Ising model on the close-packed bilayer, with J₁, J₁′, J₂, J₃ and J₃′

The infinite close-packed bilayer consists of the integer points (x, y, z) with z = 0 or 1 and x − y ≡ z mod 3, with metric R² = x² + xy + y² + 2z². Each site has a spin σ = ±1, and H = Σ J σᵢσⱼ, counting each pair once, with couplings labelled by symmetry class.

class | R² | example | pairs per site
1 | 3 | (0,0,0) to (1,1,0), Δz = 0 | 3
1′ | 3 | (0,0,0) to (1,0,1), Δz = ±1 | 3/2
2 | 6 | (0,0,0) to (0,2,1) | 3/2
3 | 9 | (0,0,0) to (3,0,0), Δz = 0 | 3
3′ | 9 | (0,0,0) to (2,1,1), Δz = ±1 | 3

Bound the ground-state energy per site, E₀, for (J₁, J₁′, J₂, J₃, J₃′) = (3, −3, 1, −1, 1), (4, 3, −1, −1, −1), (4, 2, 1, −1, 1), (5, −1, 1, −1, −1) and (3, 1, 2, 2, 2).

With spatial averages C = ⟨σᵢσⱼ⟩, the energy per site is E = 3J₁C₁ + (3/2)J₁′C₁′ + (3/2)J₂C₂ + 3J₃C₃ + 3J₃′C₃′. An inequality that holds in every state of a small cluster can be averaged over all the cluster's symmetry images. That makes it a linear constraint on these moments in any configuration, periodic or not. Below, a, b, c, … are the values on a cluster's sites, in order, and brackets give the classes of their pairs. Each step adds a constraint that the last optimum violates, and minimizes E again. The steps were picked from a wider search, with the final certificate known.

For (3, −3, 1, −1, 1), E = 9C₁ − (9/2)C₁′ + (3/2)C₂ − 3C₃ + 3C₃′. Term by term, E ≥ −21 at the moments (C₁, C₁′, C₂, C₃, C₃′) = (−1, 1, −1, 1, −1).
On the triangle a (0,0,0), b (0,3,0), c (1,0,1) [ac in class 1′; ab in 3; bc in 3′], ⟨(b+c−a)²⟩ = 3 − 2C₁′ − 2C₃ + 2C₃′ ≥ 1, as the sum is odd, so L₁ = 1 − C₁′ − C₃ + C₃′ ≥ 0. It was −2 at the last optimum; now linear programming gives E ≥ −15 at (−1, 1, −1, 1, 1).
On the equilateral triangle a (0,0,0), b (1,1,0), c (−1,2,0) [all pairs in class 1], (a+b+c)² ≥ 1 gives L₂ = 1 + 3C₁ ≥ 0. It was −2; now E ≥ −9 at (−1/3, 1, −1, 1, 1).
On (0,0,0), (1,1,0), (1,0,1) [ab in 1; ac, bc in 1′], (a+b−c)² ≥ 1 gives L₃ = 1 + C₁ − 2C₁′ ≥ 0. It was −4/3; now E ≥ −8 at (−1/3, 1/3, −1, 1, 1/3).
On (0,0,0), (3,0,0), (1,0,1) [ac in 1′; bc in 2; ab in 3], (b+c−a)² ≥ 1 gives L₄ = 1 − C₁′ + C₂ − C₃ ≥ 0. It was −4/3, but (−1/3, 1/3, −1, −1/3, −1) still reaches −8.
On (0,0,0), (2,1,1), (0,2,1) [bc in 1; ac in 2; ab in 3′], (a+b+c)² ≥ 1 gives L₅ = 1 + C₁ + C₂ + C₃′ ≥ 0. It was −4/3; now E ≥ −7 at (−1/3, 1/3, −1/3, 1/3, −1/3).
The certificate is E + 7 = (9/4)L₁ + (5/2)L₂ + (3/4)L₃ + (3/4)L₄ + (3/4)L₅, in which no term is negative. From above, a search of periodic cells suggests σ = −1 only where y ≡ 0, 1 mod 4 (8-site cell). Per cell 16 of 24, 4 of 12, 8 of 12, 8 of 24 and 16 of 24 pairs are antiparallel, which matches the optimum, so E₀ = −7.
Relative to the ordering energy (a uniformly random configuration’s energy minus this one’s), 7, the gap went 200%, 114%, 29%, 14%, 14%, 0, and dropping one constraint reopens it to 43% (L₁), 71% (L₂), 14% (L₃), 14% (L₄) or 14% (L₅). For general couplings the multipliers are (6J₃′ − 3J₂ − 6J₃)/4 on L₁, (4J₁ + J₁′ − J₂ − 4J₃ − 2J₃′)/4 on L₂, (6J₃ − 3J₁′)/4 on L₃, (3J₂ − 6J₃ − 6J₃′)/4 on L₄ and (3J₂ + 6J₃ + 6J₃′)/4 on L₅. Varying J₁′ alone, the proof holds for −13 ≤ J₁′ ≤ −2.

For (4, 3, −1, −1, −1), E = 12C₁ + (9/2)C₁′ − (3/2)C₂ − 3C₃ − 3C₃′. With L₁ to L₅, E ≥ −16 at (−1/3, −1, 1, 1, 1).
On the sites of L₁, (a−b+c)² ≥ 1 gives L₆ = 1 + C₁′ − C₃ − C₃′ ≥ 0. It was −2; now E ≥ −10 at (−1/3, −1, 1, 1, −1).
On the sites of L₃, (a+b+c)² ≥ 1 gives L₇ = 1 + C₁ + 2C₁′ ≥ 0. It was −4/3; now E ≥ −9 at (−1/3, −1/3, 1, 1, −1/3).
On the sites of L₄, (a−b+c)² ≥ 1 gives L₈ = 1 + C₁′ − C₂ − C₃ ≥ 0. It was −4/3, but (−1/3, −1/3, 1, −1/3, 1) still reaches −9.
On the sites of L₅, (b+c−a)² ≥ 1 gives L₉ = 1 + C₁ − C₂ − C₃′ ≥ 0. It was −4/3; now E ≥ −8 at (−1/3, −1/3, 1/3, 1/3, 1/3).
The certificate is E + 8 = (7/2)L₂ + (9/4)L₆ + (3/4)L₇ + (3/4)L₈ + (3/4)L₉. Take σ = −1 only where y + 2z ≡ 0, 1 mod 4 (8-site cell). Per cell 16 of 24, 8 of 12, 4 of 12, 8 of 24 and 8 of 24 pairs are antiparallel, which matches the optimum, so E₀ = −8.
Relative to the ordering energy, 8, the gap went 100%, 25%, 13%, 13%, 0, and dropping one constraint reopens it to 88% (L₂), 38% (L₆), 13% (L₇), 13% (L₈) or 13% (L₉). The simpler choice of σ = +1 only where x ≡ 0 mod 3 (6-site cell) has moments (−1/3, 1/9, 1/9, 1, 1/9), so the certificate's nonzero terms are L₇ = 8/9 and L₉ = 4/9, and it lies (3/4)·(8/9) + (3/4)·(4/9) = 1 above the lower bound.

For (4, 2, 1, −1, 1), E = 12C₁ + 3C₁′ + (3/2)C₂ − 3C₃ + 3C₃′. With L₁ to L₉, E ≥ −19/2 at (−1/3, −1/3, −1/3, 1, −1/3).
On a (0,0,0), b (1,1,0), c (−1,2,0), d (1,0,1), e (0,2,1) [ab, ac, bc, de in 1; ad, bd, be, ce in 1′; ae, cd in 2], ⟨(a+b+c+d+e)²⟩ = 5 + 8C₁ + 8C₁′ + 4C₂ ≥ 1, so L₁₀ = 1 + 2C₁ + 2C₁′ + C₂ ≥ 0. It was −2/3; now E ≥ −17/2 at (−1/3, −1/3, 1/3, 1/3, −1).
On (0,0,0), (−1,2,0), (2,1,1) [ab in 1; ac, bc in 3′], (a+b+c)² ≥ 1 gives L₁₁ = 1 + C₁ + 2C₃′ ≥ 0. It was −4/3; now E ≥ −8 at (−1/3, −1/6, 0, 5/6, −1/3).
On (0,0,0), (3,0,0), (0,2,1) [ac in 2; ab in 3; bc in 3′], (b+c−a)² ≥ 1 gives L₁₂ = 1 − C₂ − C₃ + C₃′ ≥ 0. It was −1/6; now E ≥ −47/6 at (−1/3, −1/9, −1/9, 1, −1/9).
The certificate is E + 47/6 = 2L₁ + (7/3)L₂ + (5/2)L₁₀ + L₁₂. Take σ = −1 only where 3x + z ≡ 0, 1, 7 mod 9 (6-site cell). Per cell 12 of 18, 5 of 9, 5 of 9, 0 of 18 and 10 of 18 pairs are antiparallel, which matches the optimum, so E₀ = −47/6.
Relative to the ordering energy, 47/6, the gap went 21%, 8.5%, 2.1%, 0, and dropping one constraint reopens it to 3.4% (L₁), 34% (L₂), 21% (L₁₀) or 2.1% (L₁₂). For general couplings the multipliers are (2J₂ + 4J₃′ − J₁′)/2 on L₁, (3J₁ − J₁′ − J₂ − 2J₃′)/3 on L₂, (J₁′ + J₂ + 2J₃′)/2 on L₁₀, (J₁′ − 2J₂ + 2J₃′)/2 on L₁₂ and −3J₃ − 3J₃′ on (1 − C₃). Varying J₁′ alone, the proof holds for 0 ≤ J₁′ ≤ 6.

For (5, −1, 1, −1, −1), E = 15C₁ − (3/2)C₁′ + (3/2)C₂ − 3C₃ − 3C₃′. With L₁ to L₁₂, E ≥ −10 at (−1/3, 1/3, −1/3, 1/3, 1).
On the sites of L₁₂, (a−b+c)² ≥ 1 gives L₁₃ = 1 + C₂ − C₃ − C₃′ ≥ 0. It was −2/3; now E ≥ −9 at (−1/3, 1/3, 1/3, 1, 1/3).
On the sites of L₁₀, ⟨(a+b+c−d−e)²⟩ = 5 + 8C₁ − 8C₁′ − 4C₂ ≥ 1, so L₁₄ = 1 + 2C₁ − 2C₁′ − C₂ ≥ 0. It was −2/3; now E ≥ −25/3 at (−1/3, 1/9, 1/9, 1, 1/9).
The certificate is E + 25/3 = (13/3)L₂ + (1/2)L₆ + (5/2)L₁₃ + L₁₄. Take σ = +1 only where x ≡ 0 mod 3 (6-site cell). Per cell 12 of 18, 4 of 9, 4 of 9, 0 of 18 and 8 of 18 pairs are antiparallel, which matches the optimum, so E₀ = −25/3.
Relative to the ordering energy, 25/3, the gap went 20%, 8.0%, 0, and dropping one constraint reopens it to 26% (L₂), 1.1% (L₆), 20% (L₁₃) or 8.0% (L₁₄). The simpler choice of σ = −1 only where x + y + z ≡ 0 mod 2 (4-site cell) has moments (−1/3, 1/3, −1, −1/3, 1/3), so the certificate's nonzero terms are L₆ = 4/3 and L₁₄ = 2/3, and it lies (1/2)·(4/3) + 2/3 = 4/3 above the lower bound.

For (3, 1, 2, 2, 2), E = 9C₁ + (3/2)C₁′ + 3C₂ + 6C₃ + 6C₃′. With L₁ to L₁₄, E ≥ −12 at (−1/3, 0, −1/3, −1, −1/3).
On (0,0,0), (3,0,0), (0,3,0) [all pairs in class 3], (a+b+c)² ≥ 1 gives L₁₅ = 1 + 3C₃ ≥ 0. It was −2; now E ≥ −8 at (−1/3, 0, −1/3, −1/3, −1/3).
On a (2,−1,0), b (0,0,0), c (3,0,0), d (1,1,0), e (−1,2,0), f (2,2,0), g (0,3,0), k (1,0,1), l (2,1,1), m (0,2,1), add these lines, whose means follow the arrows:
  2(ab + ac + ad + bd + be + cd + cf + de + df + dg + eg + fg) → 24C₁
  −(ak + bk + cl + em + fl + gm) → −6C₁′
  ae + af + bc + bg + cg + ef → 6C₃
  am + bl + cm + el + fk + gk → 6C₃′
Over 2¹⁰ states the least sum is −10, so L₁₆ = 5 + 12C₁ − 3C₁′ + 3C₃ + 3C₃′ ≥ 0. It was −1; now E ≥ −263/34 at (−13/51, −1/17, −19/51, −1/3, −19/51).
On a (2,−1,0), b (0,0,0), c (3,0,0), d (−1,2,0), e (2,2,0), f (0,3,0), g (3,−1,1), k (1,0,1), l (−1,1,1), m (2,1,1), o (0,2,1), p (1,3,1), add:
  3(km + ko + mo) + ab + ce + df + gk + gm + kl + lo + mp + op → 18C₁
  ag + ak + bk + bl + cg + cm + dl + do + em + ep + fo + fp → 12C₁′
  2(am + bo + ck + dk + eo + fm) → 12C₂
  2(go + kp + lm) + ad + ae + bc + bf + cf + de → 12C₃
  2(ao + bm + co + dm + ek + fk) + al + bg + cp + dp + eg + fl → 18C₃′
Over 2¹² states the least sum is −12, so L₁₇ = 2 + 3C₁ + 2C₁′ + 2C₂ + 2C₃ + 3C₃′ ≥ 0. It was −24/17; now E ≥ −35/6 at (−1/9, 4/9, −5/18, −1/3, −4/9).
On a (2,−1,0), b (0,0,0), c (3,0,0), d (1,1,0), e (4,1,0), f (−1,2,0), g (2,2,0), k (0,3,0), l (3,−1,1), m (1,0,1), o (0,2,1), p (1,3,1), add:
  5(ac + cg + gk) + 3(lm + mo + op) + 2(ab + ad + bd + bf + cd + df + dg + dk + fk) → 42C₁
  −3(al + kp) → −6C₁′
  3(cm + go) → 6C₂
  2(af + ag + bc + bk + ck + fg) → 12C₃
  6(co + gm) + 3(ao + cp + el + ep + gl + km) → 30C₃′
  2(ak + bg + cf) − 3(ae + ek) → 0, in a further class 4, with R² = 12
Over 2¹² states the least sum is −24, so L₁₈ = 4 + 7C₁ − C₁′ + C₂ + 2C₃ + 5C₃′ ≥ 0. It was −7/18; now E ≥ −357/62 at (−5/31, 13/31, −41/93, −1/3, −25/93).
On a (4,−2,0), b (2,−1,0), c (0,0,0), d (3,0,0), e (−2,1,0), f (1,1,0), g (−1,2,0), k (2,2,0), l (0,3,0), m (1,4,0), o (3,−1,1), p (1,0,1), r (−1,1,1), s (2,1,1), t (0,2,1), u (1,3,1), add:
  12(ps + pt + st) + 6(bc + bd + bf + cf + cg + df + dk + fg + fk + fl + gl + kl) + 4(op + os + pr + rt + su + tu) + 2(ab + ad + ce + eg + km + lm) → 144C₁
  4(bp + cp + ds + gt + ks + lt) − (bo + cr + do + gr + ku + lu) − 4(ao + er + mu) → 6C₁′
  6(bs + ct + dp + gp + kt + ls) → 36C₂
  6(bg + bk + cd + cl + dl + gk) + 4(ot + pu + rs) → 48C₃
  6(bt + cs + dt + gs + kp + lp) + 5(br + co + du + gu + ko + lr) + 2(ap + as + ep + et + ms + mt) → 78C₃′
  6(bl + ck + dg) − 2(ac + ak + be + dm + el + gm + or + ou + ru) → 0, in class 4
Over 2¹⁶ states the least sum is −72, so L₁₉ = 12 + 24C₁ + C₁′ + 6C₂ + 8C₃ + 13C₃′ ≥ 0. It was −8/31; now E ≥ −57/10 at (−1/5, 1/5, −1/15, −1/3, −1/3).
The certificate is E + 57/10 = (31/40)L₁₅ + (1/40)L₁₆ + (3/4)L₁₇ + (3/20)L₁₈ + (9/40)L₁₉. Take σ = −1 only where x − 3y − 2z ≡ 0, 1, 2, 6, 7 mod 10 (20-site cell). Per cell 36 of 60, 12 of 30, 16 of 30, 40 of 60 and 40 of 60 pairs are antiparallel, which matches the optimum, so E₀ = −57/10.
Relative to the ordering energy, 57/10, the gap went 111%, 40%, 36%, 2.3%, 1.0%, 0, and dropping one constraint reopens it to 24% (L₁₅), 0.12% (L₁₆), 19% (L₁₇), 0.67% (L₁₈) or 1.0% (L₁₉). As C₁ = −1/5 − (11/60)L₁₅ + (19/60)L₁₆ + (1/2)L₁₇ − (1/10)L₁₈ − (3/20)L₁₉, any configuration within ε of E₀ has −1/5 − (2/3)ε ≤ C₁ ≤ −1/5 + (38/3)ε.

The searches whose results were kept took 2 s.